# Bounds from the two-particle reduced Hamiltonian: 6 electrons in 5 orbitals of dimethyl disulfide

Dimethyl disulfide (C₂H₆S₂, SMILES CSSC, with its heavy atoms numbered from the left). Bond lengths in Å: S2–S3 2.03; S3–C4 1.83. We keep 6 electrons in 5 localized RHF/6-31G orbitals, and freeze the other 44. Filled in the mean field: 1 = σ(S2–S3), 2 = σ(S3–C4), 3 = p(S3). Empty: 4 = σ*(S2–S3), 5 = σ*(S3–C4).

H = Σ h_pq E_pq + ½ Σ (pq|rs) (E_pq E_rs − δ_qr E_ps), where E_pq = a†_p↑ a_q↑ + a†_p↓ a_q↓. It is defined by these rounded integrals, in units of 10 millihartree, with h_pq = h_qp and (pq|rs) = (qp|rs) = (rs|pq). Any others are zero.
h11 = −260, h22 = −267, h33 = −233, h44 = −188, h55 = −191, h12 = −14, h13 = 1, h14 = 31, h15 = −4, h24 = 3, h25 = −24, h34 = 1, h45 = 1
(11|11) = 52, (11|22) = 33, (11|33) = 37, (11|44) = 44, (11|55) = 32, (22|22) = 58, (22|33) = 39, (22|44) = 32, (22|55) = 51, (33|33) = 47, (33|44) = 35, (33|55) = 36, (44|44) = 41, (44|55) = 30, (55|55) = 50
(12|12) = 1, (13|13) = 2, (14|14) = 11, (15|15) = 1, (23|23) = 3, (24|24) = 1, (25|25) = 13, (34|34) = 2, (35|35) = 2, (45|45) = 1
(11|12) = 2, (11|24) = −2, (11|25) = 7, (11|45) = −1, (22|12) = 2, (22|14) = −8, (22|15) = 2, (22|25) = −3, (22|45) = −1, (33|12) = 1, (33|14) = −9, (33|25) = 8, (33|45) = 1, (44|12) = 1, (44|24) = −1, (44|25) = 6, (55|12) = 1, (55|14) = −7, (55|15) = 2, (55|25) = −5
(12|14) = −1, (12|15) = 1, (12|24) = −1, (12|25) = 1, (12|45) = −1, (13|23) = 1, (13|34) = −2, (13|35) = 1, (14|15) = −1, (14|25) = −3, (14|45) = −1, (15|24) = −1, (15|25) = −1, (15|45) = −1, (23|35) = 2, (24|45) = 1, (25|45) = 1

Proved bounds are rounded outwards, and the gaps between them come from the printed numbers. Means, estimates and other approximate numbers below are rounded one at a time, so a list of them can miss its exact total in the last digit, and one that shows as zero may just be small. The bounds and gains that are used to compare choices come from unrounded coefficients, so a proof with rounded ones can differ from them. Choices that are combined are tuned again together, so their gains do not simply add.

The aim is to bound the lowest energy E of 6 electrons from below, with a proof that diagonalizes only a two-particle matrix.

## A trial state

H is small enough to diagonalize numerically, so we use the ground state and its energy to choose a short trial state, allowing up to nine configurations and 36 determinants in all. For an upper bound, mix these configurations, where |↑220↓⟩ means a†_1↑ a†_2↑ a†_2↓ a†_3↑ a†_3↓ a†_5↓ acting on the vacuum, and so on:
φ1 = |22200⟩
φ2 = |20202⟩
φ3 = |02220⟩
φ4 = |↑↑2↓↓⟩ + |↑↓2↑↓⟩ − 2|↑↓2↓↑⟩ − 2|↓↑2↑↓⟩ + |↓↑2↓↑⟩ + |↓↓2↑↑⟩
φ5 = |↑220↓⟩ − |↓220↑⟩
φ6 = |22↑↓0⟩ − |22↓↑0⟩
φ7 = |↑↓202⟩ − |↓↑202⟩
The determinant |22200⟩ has the energy −2·260 − 2·267 − 2·233 + 52 + 58 + 47 + 4·33 + 4·37 + 4·39 − 2·1 − 2·2 − 2·3 = −939. By the Slater–Condon rules, the lower triangle of ⟨φi|H + 939|φj⟩ is
φ1: 0
φ2: 13, 130
φ3: 11, 0, 121
φ4: 18, 12, 12, 1584
φ5: −4, −2, −2, −12, 144
φ6: 2, 0, 0, 0, 0, 56
φ7: 2, −16, 0, 6, 26, 0, 268
Take ψ = 100 φ1 − 10 φ2 − 9 φ3 − φ4 + 3 φ5 − 3 φ6 − 2 φ7. Then ⟨ψ|H + 939|ψ⟩ = −26715 and ⟨ψ|ψ⟩ = 10237, so E ≤ −939 − 26715/10237 ≤ −941.60.

## Putting every pair in the lowest pair state

Each of N particles belongs to N − 1 pairs, so H is the sum over all pairs of M/(N − 1), where M = h(1) + h(2) + (N − 1) v(1, 2) is Coleman's reduced Hamiltonian for two particles, and v is the repulsion. If M's lowest eigenvalue is m, then M − m is a sum of projectors on pair states, each of which contributes the square of an operator that removes a pair. There are N(N − 1)/2 pairs, so E ≥ N m/2.

Write s12 for the singlet pair state of orbitals 1 and 2, t12 for their triplets, and so on. The diagonal of M is 2 h_pp + (N − 1)(pp|pp) for s_pp, and h_pp + h_qq + (N − 1)((pp|qq) ± (pq|pq)) for s_pq and t_pq. All eigenvalues below include the off-diagonal elements too, and were bounded in exact arithmetic.

With N = 6 electrons, the diagonal is
s11 −260, s12 −357, s13 −298, s14 −173, s15 −286, s22 −244, s23 −290, s24 −290, s25 −138, s33 −231, s34 −236, s35 −234, s44 −171, s45 −224, s55 −132
t12 −367, t13 −318, t14 −283, t15 −296, t23 −320, t24 −300, t25 −268, t34 −256, t35 −254, t45 −234
Its lowest singlet and triplet eigenvalues are at least −365.98 and −368.46, so E ≥ −3·368.46 = −1105.38.

The same can be done with the 4 holes. The completely filled state has the energy −628. Holes repel each other as electrons do, and their one-particle matrix is minus the Fock matrix of that state, h′_pq = −h_pq − Σ_r (2 (pq|rr) − (pr|rq)):
h′11 = −69, h′22 = −83, h′33 = −99, h′44 = −120, h′55 = −140, h′12 = 4, h′13 = −1, h′14 = 13, h′15 = −1, h′24 = 2, h′25 = −6, h′34 = −1

With N = 4 holes, the diagonal is
s11 18, s12 −50, s13 −51, s14 −24, s15 −110, s22 8, s23 −56, s24 −104, s25 −31, s33 −57, s34 −108, s35 −125, s44 −117, s45 −167, s55 −130
t12 −56, t13 −63, t14 −90, t15 −116, t23 −74, t24 −110, t25 −109, t34 −120, t35 −137, t45 −173
Its lowest singlet and triplet eigenvalues are at least −172.51 and −174.76, so E ≥ −628 − 2·174.76 = −977.52.

Holes do better, so go on with holes. The bound is still about 35.9 below the upper bound.

## Limits on how the pairs can be distributed

From now on let s12 and t12 also stand for the mean numbers of hole pairs in those states, and n1 for the mean number of holes in orbital 1. Counting pairs gives 3 n1 = 2 s11 + Σ_q (s1q + t1q), over q ≠ 1. The bound lets all 6 pairs sit in one state, which fermions can't do. None of these quantities can be negative:
- 3 − Σ s, summed over all singlet states, which is half the excess of the total spin squared over its least value.
- 1 − n_p + s_pp, 2 − n_p − n_q + 2 s_pq and 6 − 3 n_p − 3 n_q + 2 t_pq, from squaring the operators that add a pair of holes (the D condition).
- n_p − 2 s_pp, n_p + s_pq − t_pq and 3 n_p − 3 s_pq − t_pq, from squaring the operators that flip a spin in p, or move a particle from p to q without or with a spin matrix (the G condition).
Subtracting any positive multiples of them from H only lowers it, and changes only the diagonal of M and a constant. Subtracting x s_pq or x t_pq lowers that element by 3x, and subtracting x n_p lowers each element by x for each of its particles in p.

Optimizing all 71 quantities together shows that they could raise the bound to about −953.57 (computed, not proved), and we look for a short proof that comes close to that. We add a few quantities at a time, and stop when the rest would close little of the gap to the upper bound.

## Round 1

The bound so far would be reached by about these numbers of pairs, after sharing out any under 0.1 among the rest:
t45 = 6
They imply n ≈ (0.00, 0.00, 0.00, 2.00, 2.00), against (0.02, 0.02, 0.00, 1.98, 1.98) in ψ. By itself a quantity can help only if it is negative for these numbers, and it can be used most heavily if it is nearly zero in ψ. Each table has a selection of the quantities not yet subtracted. Of those that are clearly negative, it has up to seven that are most negative compared with their effect on M, and any with Σ s. Of those that are clearly positive, it has the one that is smallest in ψ. The last column is what each quantity would add alone, with the best multiples (computed, not proved).

| quantity | for these numbers | in ψ | gain |
| --- | --- | --- | --- |
| 3 − Σ s | 3.00 | 0.00 | 0.0 |
| 1 − n4 + s44 | −1.00 | 0.01 | 22.6 |
| 1 − n5 + s55 | −1.00 | 0.01 | 14.0 |
| 2 − n4 − n5 + 2 s45 | −2.00 | 0.00 | 0.8 |
| n4 + s45 − t45 | −4.00 | 0.02 | 1.5 |
| n5 + s45 − t45 | −4.00 | 0.02 | 1.5 |

Optimizing these together, and leaving out those that add little, leads us to subtract
22.3(1 − n4 + s44) + 0.8(1 − n5 + s55)

This leaves the constant 23.1 to pay, and the diagonal of M becomes
s11 18, s12 −50, s13 −51, s14 −1.7, s15 −109.2, s22 8, s23 −56, s24 −81.7, s25 −30.2, s33 −57, s34 −85.7, s35 −124.2, s44 −139.3, s45 −143.9, s55 −130.8
t12 −56, t13 −63, t14 −67.7, t15 −115.2, t23 −74, t24 −87.7, t25 −108.2, t34 −97.7, t35 −136.2, t45 −149.9
Its lowest singlet and triplet eigenvalues are at least −151.91 and −151.9, so E ≥ −628 − 2·151.91 − 23.1 = −954.92.

## Where the slack is

As we saw, all the quantities together give about −953.57. They only change the diagonal of M. The full D, Q and G conditions, whose squares also mix different orbitals, would give about −941.87 with the same limit on the spin (both computed, not proved).

The lower bound is at most 13.32 below the upper bound. Evaluating each nonnegative part in ψ shows where that slack lies.

| part | slack |
| --- | --- |
| 22.3(1 − n4 + s44) | 0.18 |
| 0.8(1 − n5 + s55) | 0.01 |
| the pairs above the lowest eigenvalue of M | 13.13 |

## Result

So −954.92 ≤ E ≤ −941.60 is proved for this Hamiltonian. The window is 13.32 wide (about 133 millihartree). Diagonalizing in floating point gives E ≈ −941.76, which isn't part of the proof.

# The same method for 8 electrons in 6 orbitals of the molecule C₂H₇NO₂ (SMILES CCOON) with its C2–O3 bond stretched to 1.60 Å

The molecule C₂H₇NO₂ (SMILES CCOON, with its heavy atoms numbered from the left), with its C2–O3 bond stretched from 1.40 to 1.60 Å. Bond lengths in Å: O3–O4 1.49. We keep 8 electrons in 6 localized RHF/6-31G* orbitals, and freeze the other 34. Filled in the mean field: 1 = σ(C2–O3), 2 = σ(O3–O4), 3 = p(O3), 4 = sp(N). Empty: 5 = σ*(O3–O4), 6 = σ*(C2–O3). Only the repulsion integrals that round to at least 20 millihartree in size are kept, and the mean field of the others is included in h.

H = Σ h_pq E_pq + ½ Σ (pq|rs) (E_pq E_rs − δ_qr E_ps), where E_pq = a†_p↑ a_q↑ + a†_p↓ a_q↓. It is defined by these rounded integrals, in units of 10 millihartree, with h_pq = h_qp and (pq|rs) = (qp|rs) = (rs|pq). Any others are zero.
h11 = −411, h22 = −410, h33 = −399, h44 = −257, h55 = −343, h66 = −281, h12 = −20, h14 = −1, h15 = −7, h16 = 74, h24 = −2, h25 = −51, h26 = −1, h45 = −22
(11|11) = 77, (11|22) = 49, (11|33) = 63, (11|44) = 19, (11|55) = 49, (11|66) = 62, (22|22) = 72, (22|33) = 55, (22|44) = 28, (22|55) = 67, (22|66) = 40, (33|33) = 78, (33|44) = 21, (33|55) = 56, (33|66) = 50, (44|44) = 71, (44|55) = 30, (44|66) = 17, (55|55) = 68, (55|66) = 40, (66|66) = 62
(12|12) = 3, (13|13) = 5, (15|15) = 3, (16|16) = 17, (23|23) = 3, (25|25) = 22, (35|35) = 3, (36|36) = 2, (45|45) = 2, (56|56) = 2
(11|15) = 2, (11|16) = −11, (11|24) = 3, (11|25) = 15, (11|26) = −2, (11|45) = 5, (11|46) = −2, (22|12) = 4, (22|15) = 3, (22|16) = −12, (22|26) = 2, (22|45) = 6, (33|12) = 2, (33|16) = −18, (33|24) = 3, (33|25) = 18, (33|45) = 6, (33|56) = 2, (44|16) = −3, (44|24) = −2, (44|25) = −5, (44|45) = −8, (44|46) = 3, (55|12) = 3, (55|15) = 2, (55|16) = −13, (55|26) = 2, (55|45) = 6, (66|24) = 2, (66|25) = 11, (66|26) = −2, (66|45) = 4, (66|46) = −2
(12|15) = 2, (12|16) = −2, (12|56) = −2, (13|36) = −3, (15|56) = −2, (16|25) = −7, (16|26) = −2, (16|45) = −2, (23|35) = 2, (24|25) = 4, (25|56) = 2

The aim is to bound the lowest energy E of 8 electrons from below, with a proof that diagonalizes only a two-particle matrix.

## A trial state

H is small enough to diagonalize numerically, so we use the ground state and its energy to choose a short trial state, allowing up to nine configurations and 36 determinants in all. For an upper bound, mix these configurations, where |↑↓2202⟩ means a†_1↑ a†_2↓ a†_3↑ a†_3↓ a†_4↑ a†_4↓ a†_6↑ a†_6↓ acting on the vacuum, and so on:
φ1 = |222200⟩
φ2 = |202220⟩
φ3 = |022202⟩
φ4 = |↑↑22↓↓⟩ − |↑↓22↑↓⟩ − |↓↑22↓↑⟩ + |↓↓22↑↑⟩
φ5 = |↑22↑↓↓⟩ − |↑22↓↑↓⟩ − |↓22↑↓↑⟩ + |↓22↓↑↑⟩
φ6 = |002222⟩
φ7 = |↑↓2202⟩ − |↓↑2202⟩
φ8 = |220220⟩
φ9 = |2↑220↓⟩ − |2↓220↑⟩
The determinant |222200⟩ has the energy −2·411 − 2·410 − 2·399 − 2·257 + 77 + 72 + 78 + 71 + 4·49 + 4·63 + 4·19 + 4·55 + 4·28 + 4·21 − 2·3 − 2·5 − 2·3 = −1738. By the Slater–Condon rules, the lower triangle of ⟨φi|H + 1738|φj⟩ is
φ1: 0
φ2: 22, 138
φ3: 17, 0, 161
φ4: −28, −24, −24, 708
φ5: −8, 0, −8, −28, 554
φ6: 0, 17, 22, −28, 0, 295
φ7: 4, 0, −20, −8, 0, 0, 326
φ8: 3, 3, 0, 0, 0, 0, 0, 92
φ9: −2, 4, 4, 4, 0, 0, −24, 0, 156
Take ψ = 100 φ1 − 15 φ2 − 10 φ3 + 3 φ4 + φ5 + 2 φ6 − 2 φ7 − 3 φ8 + φ9. Then ⟨ψ|H + 1738|ψ⟩ = −63814 and ⟨ψ|ψ⟩ = 10388, so E ≤ −1738 − 63814/10388 ≤ −1744.14.

## Putting every pair in the lowest pair state

All eigenvalues below include the off-diagonal elements too, and were bounded in exact arithmetic.

With N = 8 electrons, the diagonal is
s11 −283, s12 −457, s13 −334, s14 −535, s15 −390, s16 −139, s22 −316, s23 −403, s24 −471, s25 −130, s26 −411, s33 −252, s34 −509, s35 −329, s36 −316, s44 −17, s45 −376, s46 −419, s55 −210, s56 −330, s66 −128
t12 −499, t13 −404, t14 −535, t15 −432, t16 −377, t23 −445, t24 −471, t25 −438, t26 −411, t34 −509, t35 −371, t36 −344, t45 −404, t46 −419, t56 −358
Its lowest singlet and triplet eigenvalues are at least −572.28 and −570.53, so E ≥ −4·572.28 = −2289.12.

The same can be done with the 4 holes. The completely filled state has the energy −1314. Holes repel each other as electrons do, and their one-particle matrix is minus the Fock matrix of that state, h′_pq = −h_pq − Σ_r (2 (pq|rr) − (pr|rq)):
h′11 = −122, h′22 = −112, h′33 = −156, h′44 = −42, h′55 = −177, h′66 = −178, h′12 = 4, h′14 = 1, h′15 = −3, h′16 = 24, h′24 = −12, h′25 = −23, h′26 = 1, h′45 = −14, h′46 = 3, h′56 = −4

With N = 4 holes, the diagonal is
s11 −13, s12 −78, s13 −74, s14 −107, s15 −143, s16 −63, s22 −8, s23 −94, s24 −70, s25 −22, s26 −170, s33 −78, s34 −135, s35 −156, s36 −178, s44 129, s45 −123, s46 −169, s55 −150, s56 −229, s66 −170
t12 −96, t13 −104, t14 −107, t15 −161, t16 −165, t23 −112, t24 −70, t25 −154, t26 −170, t34 −135, t35 −174, t36 −190, t45 −135, t46 −169, t56 −241
Its lowest singlet and triplet eigenvalues are at least −238.05 and −245.81, so E ≥ −1314 − 2·245.81 = −1805.62.

Holes do better, so go on with holes. The bound is still about 61.5 below the upper bound.

## Limits on how the pairs can be distributed

From now on let s12 and t12 also stand for the mean numbers of hole pairs in those states, and n1 for the mean number of holes in orbital 1. Counting pairs gives 3 n1 = 2 s11 + Σ_q (s1q + t1q), over q ≠ 1. None of these quantities can be negative:
- 3 − Σ s, summed over all singlet states, which is half the excess of the total spin squared over its least value.
- 1 − n_p + s_pp, 2 − n_p − n_q + 2 s_pq and 6 − 3 n_p − 3 n_q + 2 t_pq, from squaring the operators that add a pair of holes (the D condition).
- n_p − 2 s_pp, n_p + s_pq − t_pq and 3 n_p − 3 s_pq − t_pq, from squaring the operators that flip a spin in p, or move a particle from p to q without or with a spin matrix (the G condition).
Subtracting x s_pq or x t_pq lowers that element by 3x, and subtracting x n_p lowers each element by x for each of its particles in p.

Optimizing all 103 quantities together shows that they could raise the bound to about −1769.28 (computed, not proved), and we look for a short proof that comes close to that.

## Round 1

The bound so far would be reached by about these numbers of pairs, after sharing out any under 0.1 among the rest:
t56 = 6
They imply n ≈ (0.00, 0.00, 0.00, 0.00, 2.00, 2.00), against (0.02, 0.05, 0.00, 0.00, 1.95, 1.97) in ψ. The last column is what each quantity would add alone, with the best multiples (computed, not proved).

| quantity | for these numbers | in ψ | gain |
| --- | --- | --- | --- |
| 3 − Σ s | 3.00 | 0.00 | 0.0 |
| 1 − n5 + s55 | −1.00 | 0.02 | 30.5 |
| 1 − n6 + s66 | −1.00 | 0.01 | 24.1 |
| 2 − n5 − n6 + 2 s56 | −2.00 | 0.00 | 2.6 |
| n5 + s56 − t56 | −4.00 | 0.02 | 5.2 |
| n6 + s56 − t56 | −4.00 | 0.05 | 5.2 |

Optimizing these together, and leaving out those that add little, leads us to subtract
26(1 − n5 + s55) + 9.1(1 − n6 + s66) + 0.9(n5 + s56 − t56)

This leaves the constant 35.1 to pay, and the diagonal of M becomes
s11 −13, s12 −78, s13 −74, s14 −107, s15 −117.9, s16 −53.9, s22 −8, s23 −94, s24 −70, s25 3.1, s26 −160.9, s33 −78, s34 −135, s35 −130.9, s36 −168.9, s44 129, s45 −97.9, s46 −159.9, s55 −177.8, s56 −197.5, s66 −179.1
t12 −96, t13 −104, t14 −107, t15 −135.9, t16 −155.9, t23 −112, t24 −70, t25 −128.9, t26 −160.9, t34 −135, t35 −148.9, t36 −180.9, t45 −109.9, t46 −159.9, t56 −204.1
Its lowest singlet and triplet eigenvalues are at least −210.46 and −210.31, so E ≥ −1314 − 2·210.46 − 35.1 = −1770.02.

## Where the slack is

As we saw, all the quantities together give about −1769.28. They only change the diagonal of M. The full D, Q and G conditions, whose squares also mix different orbitals, would give about −1744.62 with the same limit on the spin (both computed, not proved).

The lower bound is at most 25.88 below the upper bound.

| part | slack |
| --- | --- |
| 26(1 − n5 + s55) | 0.60 |
| 9.1(1 − n6 + s66) | 0.10 |
| 0.9(n5 + s56 − t56) | 0.02 |
| the pairs above the lowest eigenvalue of M | 25.16 |

## Result

So −1770.02 ≤ E ≤ −1744.14 is proved for this Hamiltonian. The window is 25.88 wide (about 259 millihartree). Diagonalizing in floating point gives E ≈ −1744.40, which isn't part of the proof.